Weighted cluster bounds for the ionic Hubbard model on the honeycomb lattice at n = 1/4

Spin-½ electrons move on an infinite two-dimensional lattice with sites A and B in each cell. Each cell's bonds, with the far end's cell offset in brackets, are A–B, B–A(1,0), B–A(0,1). Each site has three bonds.

  H = −Σ_bonds t T_ij + Σ_sites [U d_i + ε n_i],

with T_ij = Σ_σ (c†_iσ c_jσ + h.c.), n_i = n_i↑ + n_i↓ and d_i = n_i↑ n_i↓. Here t = 1 and U = 1; ε = −3 on A; ε = 3 on B. There are n = 1/4 electrons per site, or 1/2 per cell, and e is the ground-state energy per site. How well do clusters of 2 to 8 sites, and stars, bound e from below?

Bounds are rounded outwards (lower ones down, upper ones up), and levels are rounded down unless marked “about”. Unless stated otherwise, gaps and percentages come from the printed numbers.

Single bonds. Sharing each site's terms equally among its bonds writes H as a sum of two-site operators h.
  3 per cell (1 = A, 2 = B): h = −T_12 + (1/3)(d_1 + d_2) − n_1 + n_2. Its covalent and two ionic singlets form [[0, −√2, −√2], [−√2, −5/3, 0], [−√2, 0, 7/3]]. With N = 0 to 4 electrons the lowest levels are 0, −√2 ≥ −1.4143, −2.5849, 1/3 − √2 ≥ −1.0809 and 2/3.
A bond holds N = 1/2 on average, and the cheapest mixture has N = 0 and 1, with weights 1/2 and 1/2, so e ≥ 3/2 × [1/2 × (0) + 1/2 × (−1.4143)] ≥ −1.0608.

Stars. Give each site its own terms, with μ = −4, and half of each of its bonds. Its neighbours then enter through a single orbital 2, with hopping ½√(Σt²).
  A: Σt² = 3 × 1², so h = −√0.75 T_12 + d_1 + n_1, with lowest levels 0, −0.5, −0.9532, 2 − 0.5√7 ≥ 0.6771 and 3 for N = 0 to 4.
  B: Σt² = 3 × 1², so h = −√0.75 T_12 + d_1 + 7 n_1, with lowest levels 0, 3.5 − √13 ≥ −0.1056, −0.2110, 11 − 0.5√67 ≥ 6.9073 and 15 for N = 0 to 4.
So e ≥ [−0.9532 − 0.2110 − 4 × 0.5]/2 = −1.5821.

Upper bounds come from trial states. Uncorrelated sites, filled at random so as to minimize just the on-site terms, have energy −0.75. A Hartree–Fock state with no appreciable local spins and about equal densities on equivalent sites gives e ≤ −0.9639. Separate strips holding 11/12 of the bonds, in matrix-product states of bond dimension 50, give e ≤ −0.9506. A gap is the distance from a lower bound to −0.9639, relative to the energy −0.75 + 0.9639 = 0.2139 gained over the uncorrelated sites.

Anderson's clusters. Averaging a ground state over the lattice's symmetries keeps its energy and gives equivalent terms equal means. So if a cluster operator h has the same total coefficient, for each type of term, as one cell of H − μ Σ n_i, then 2e − 0.5μ = ⟨h⟩, which is at least the lowest level λ of h over all sectors of particle number and Sᶻ. Each bound has its own best μ, and a cluster's means refer to a mixture of the lowest states of h with the right density. The table gives the lower bound on e when each total is shared equally, and when the shares are optimized. Sites are named by position, so B10 is site B of cell (1,0).
row | sites | shape | bonds | largest sector | equal weights | optimized | gap | seconds
(a) | A00 B00 A01 | path | 2 | 9 | −1.0607 | −1.0607 | 45% | <0.1
(b) | A00 B00 A01 A10 | star | 3 | 36 | −1.0467 | −1.0467 | 39% | <0.1
(c) | A01 B01 A10 B10 A11 | path | 4 | 100 | −1.0717 | −1.0470 | 39% | 0.1
(d) | A00 B00 A01 B01 A10 | tree | 4 | 100 | −1.1159 | −1.0457 | 38% | 0.1
(e) | B00 A01 B01 A10 B10 A11 | 6-ring | 6 | 400 | −1.0457 | −1.0457 | 38% | 0.1
(f) | A01 B01 A02 B10 A11 B11 | tree | 5 | 400 | −1.1486 | −1.0449 | 38% | 0.3
(g) | A00 B00 A01 B01 A10 B10 A11 | 6-ring, one dangling site | 7 | 1225 | −1.0630 | −1.0439 | 37% | 0.9
(h) | A01 B01 A02 B02 B10 A11 B11 | tree | 6 | 1225 | −1.1423 | −1.0443 | 38% | 0.9
(i) | A01 B01 A02 B02 B10 A11 B11 A12 | 6-ring, two dangling sites | 8 | 4900 | −1.0917 | −1.0436 | 37% | 24
(j) | A01 B01 A02 A10 B10 A11 B11 A20 | tree | 7 | 4900 | −1.1042 | −1.0298 | 31% | 4
With equal weights (c), (d), (f), (g), (h), (i) and (j) each lose to some smaller cluster. Optimized, (f) with 6 sites beats every equal-weight row. At equal size, optimized (f) beats (e) and (j) beats (i) despite having fewer bonds.

Number the sites as listed, from 1. Row (c) has bonds 12 25 34 45. Its optimized weights, at μ = −4.05, round to
  h = −1.42(T_12 + T_34)/2 − 1.58(T_25 + T_45)/2 + 0.45(d_1 + d_3)/2 + 0.55 d_5 + (d_2 + d_4)/2 + 0.49(n_1 + n_3)/2 + 0.56 n_5 + 7.05(n_2 + n_4)/2.
With 0, 1, 2, … electrons the lowest levels are about 0.00, −0.069, −0.070, 0.09, 0.36, 0.91, 1.68, 5.41, 9.31, 13.68, 18.20. The proved minimum gives e ≥ [−0.0696 − 4.05 × 0.5]/2 = −1.0473. A separate certificate, not shown, has less rounded coefficients, and its own minimum over all particle numbers gives −1.0470.

Row (d) has bonds 12 23 25 34. Its optimized weights, at μ = −4.04, round to
  h = −1.85(T_12 + T_25)/2 − 1.01 T_23 − 0.14 T_34 + 0.62(d_1 + d_5)/2 + 0.38 d_3 + 0.99 d_2 + 0.01 d_4 + 0.64(n_1 + n_5)/2 + 0.4 n_3 + 6.72 n_2 + 0.32 n_4.
The levels are about 0.00, −0.072, −0.071, 0.20, 0.48, 0.92, 1.50, 2.13, 2.89, 10.08, 18.16. The proved minimum gives e ≥ [−0.0716 − 4.04 × 0.5]/2 = −1.0458. A separate certificate with less rounded coefficients gives −1.0457.

Row (f) has bonds 12 23 25 45 56. Its optimized weights, at μ = −4.05, round to
  h = −1.73(T_12 + T_23)/2 − 1.01 T_25 − 0.26(T_45 + T_56)/2 + 0.58(d_1 + d_3)/2 + 0.42 d_5 + 0.99 d_2 + 0.01(d_4 + d_6)/2 + 0.6(n_1 + n_3)/2 + 0.45 n_5 + 6.47 n_2 + 0.58(n_4 + n_6)/2.
The levels are about 0.00, −0.065, −0.065, 0.16, 0.40, 0.69, 0.99, 1.42, 1.98, 2.62, 3.46, 10.39, 18.20. The proved minimum gives e ≥ [−0.0648 − 4.05 × 0.5]/2 = −1.0449.

Row (j) has bonds 12 23 26 45 56 58 67. In its certificate, at μ = −3.71, h is the sum over rows of the coefficient times the average of the operators.
operators | equal share | mean at equal shares (uncertified) | optimized coefficient, rounded
T_ij, total −3:
  T_12, T_23, T_45, T_58 | 4/7 | 0.36 | −1.51
  T_26, T_56 | 2/7 | 0.62 | −1.46
  T_67 | 1/7 | 0.32 | −0.03
d_i on A, total 1:
  d_1, d_3, d_4, d_8 | 4/5 | 0.01 | 0.53
  d_6 | 1/5 | 0.17 | 0.47
d_i on B, total 1:
  d_2, d_5 | 2/3 | 0.003 | 1
  d_7 | 1/3 | 0.0002 | 0
n_i on A, total 0.71:
  n_1, n_3, n_4, n_8 | 4/5 | 0.29 | 0.26
  n_6 | 1/5 | 0.90 | 0.45
n_i on B, total 6.71:
  n_2, n_5 | 2/3 | 0.12 | 6.71
  n_7 | 1/3 | 0.03 | 0
The levels are about 0.00, −0.12, −0.204, −0.205, −0.205, −0.205, −0.185, −0.06, 0.07, 0.26, 0.45, 0.78, 1.36, 4.83, 8.49, 12.59, 16.84. The proved minimum gives e ≥ [−0.2055 − 3.71 × 0.5]/2 ≥ −1.0303. A separate certificate with less rounded coefficients gives −1.0298. Equal weights let ⟨n_6⟩ exceed ⟨n_1⟩ by 0.61, and the optimum brings both to about 0.43. Site 7 ends up nearly unused.

Reweighting (j) gains 0.0744, or 53% of its gap at equal weights. By the unrounded bounds of separate runs, reweighting only n_i gives 94% of that gain, only T_ij gives 62% and only d_i gives 31%. Reweighting all but n_i gives 65%, all but T_ij gives 95% and all but d_i gives 98%.

The gap 0.0659 of (j) splits among the terms of H by the difference of their uncertified means:
term | coefficient per site | mean in the bound | in the best trial state | part of the gap
T_ij | −1.5 | 0.3407 | 0.2841 | 0.085
d_i on A | 0.5 | 0.0226 | 0.0478 | 0.013
d_i on B | 0.5 | 0.0011 | 0.0010 | −0.00005
n_i on A | −1.5 | 0.4269 | 0.4374 | −0.016
n_i on B | 1.5 | 0.0732 | 0.0626 | −0.016

Result: −1.0298 ≤ e ≤ −0.9639, a gap of 31%. The lower bound comes from the separate certificate for row (j).